Boundary terms in a cluster bound for the spinless t–V model on the chain at n = 1/2

Spinless fermions move on an infinite one-dimensional lattice. The bonds are j–(j+1). Each site has two bonds.

  H = Σ_bonds [−t T_ij + V q_i q_j],

with T_ij = c†_i c_j + h.c. and q_i = n_i − ½. Here t = 1 and V = 2. There are n = 1/2 fermions per site, and e is the ground-state energy per site.

Take 9 consecutive sites, numbered 1 to 9. Which equalities between the means of equivalent operators raise its lower bound on e most, starting from equal weights?

Bounds are rounded outwards (lower ones down, upper ones up). Gaps and percentages come from the printed numbers.

Averaging a ground state over the lattice's symmetries keeps its energy and gives equivalent terms equal means. So if a cluster operator h has the same total coefficient, for each type of term, as one cell of H, then e = ⟨h⟩, which is at least the lowest level λ of h over all sectors of particle number. Particle–hole symmetry makes a chemical potential unnecessary. A cluster's means refer to the lowest state of h, or to a mixture if there are several. The cluster has the bonds 12 23 34 45 56 67 78 89. Equal weights give
  h = −0.125(T_12 + T_23 + T_34 + T_45 + T_56 + T_67 + T_78 + T_89) + 0.25(q_1 q_2 + q_2 q_3 + q_3 q_4 + q_4 q_5 + q_5 q_6 + q_6 q_7 + q_7 q_8 + q_8 q_9),
and e ≥ −0.9341. The largest sector has 126 states. Some of the means that should agree are (uncertified)
  T_12 0.832, T_23 0.439, T_34 0.662, T_45 0.558;
  q_1 q_2 −0.208, q_2 q_3 −0.110, q_3 q_4 −0.166, q_4 q_5 −0.139.

Upper bounds come from trial states. Uncorrelated sites, filled at random, have energy 0. A Hartree–Fock state in a doubled cell (densities that differ by up to 0.51 on equivalent sites) gives e ≤ −0.8645. Matrix-product states of bond dimension 16 and 40 give e ≤ −0.8861 and −0.8862. A gap is the distance from a lower bound to −0.8862, relative to the energy 0.8862 gained over the uncorrelated sites.

If operators F and G are equivalent in the lattice, a multiple of F − G may be added to h, and the best one forces ⟨F⟩ = ⟨G⟩. Below, operators are averaged over the permutations generated by (1 9)(2 8)(3 7)(4 6). For the five types of operator whose means disagree most, among simple ones on up to three orbitals, imposing just the most violated relation gives
  T_12 − T_23, with mean 0.393: e ≥ −0.9149;
  T_25 − T_14, with mean 0.128: e ≥ −0.9313;
  q_2 q_3 − q_1 q_2, with mean 0.098: e ≥ −0.9155;
  q_1 T_24 − q_2 T_35, with mean 0.048: e ≥ −0.9308;
  T_16 − T_27, with mean 0.044: e ≥ −0.9338.
Each step below makes such trials and keeps the best, reoptimizing all coefficients.
step | F | G | ⟨F⟩, ⟨G⟩ before | both after | lower bound | its rise as a share of the starting gap
1 | T_12 | T_23 | 0.832, 0.439 | 0.641 | −0.9149 | 40%
2 | T_25 | T_14 | −0.139, −0.302 | −0.202 | −0.9104 | 9.4%
3 | q_2 q_7 | q_1 q_6 | −0.037, −0.070 | −0.047 | −0.9074 | 6.3%
4 | T_16 | T_27 | 0.183, 0.101 | 0.127 | −0.9062 | 2.5%
5 | q_2 q_5 | q_1 q_4 | −0.052, −0.073 | −0.060 | −0.9047 | 3.1%
6 | q_1 T_24 | q_4 T_57 | 0.074, 0.060 | 0.067 | −0.9043 | 0.8%
7 | q_3 q_4 | q_1 q_2 | −0.148, −0.157 | −0.152 | −0.9039 | 0.8%
8 | T_36 | T_25 | −0.188, −0.202 | −0.195 | −0.9037 | 0.4%
9 | T_12 | T_45 | 0.604, 0.599 | 0.603 | −0.9036 | 0.2%

At step 3 the largest mismatch, 0.102 between T_16 and T_27, would have gained 0.0017, against 0.0030 for the one kept. Steps 2, 3, 4, 5, 6 and 8 bring in operators that h did not contain. Rounded to three decimals, the final certificate adds to h
  0.078(T_12 − T_23) + 0.043(T_25 − T_14) + 0.071(q_2 q_7 − q_1 q_6) + 0.027(T_16 − T_27) + 0.089(q_2 q_5 − q_1 q_4) + 0.01(q_1 T_24 − q_4 T_57) + 0.179(q_3 q_4 − q_1 q_2) + 0.017(T_36 − T_25) + 0.046(T_12 − T_45).
With 0, 1, 2, … fermions the lowest levels are about 0.50, −0.04, −0.51, −0.84, −0.904, −0.904, −0.84, −0.51, −0.04, 0.50. The proved minimum gives e ≥ −0.9036.

Optimizing the weights of H's terms imposes 6 relations and gives −0.9031. Whole families add next to nothing to that. The trials were of T_ij, q_i q_j and q_k T_ij, alone and in combination.

The gap 0.0169 of the best bound splits among the terms of H by the difference of their uncertified means:
term | coefficient per site | mean in the bound | in the best trial state | part of the gap
T_ij | −1 | 0.6021 | 0.5909 | 0.0112
q_i q_j | 2 | −0.1505 | −0.1477 | 0.0056
These approximate parts add up to 0.0168.

Result: −0.9031 ≤ e ≤ −0.8862, a gap of 1.9%. The lower bound comes from optimizing the weights of H's terms, by a separate certificate that is not shown. The best mean-field energy found, −0.8645, is too high by 0.0217 to 0.0386.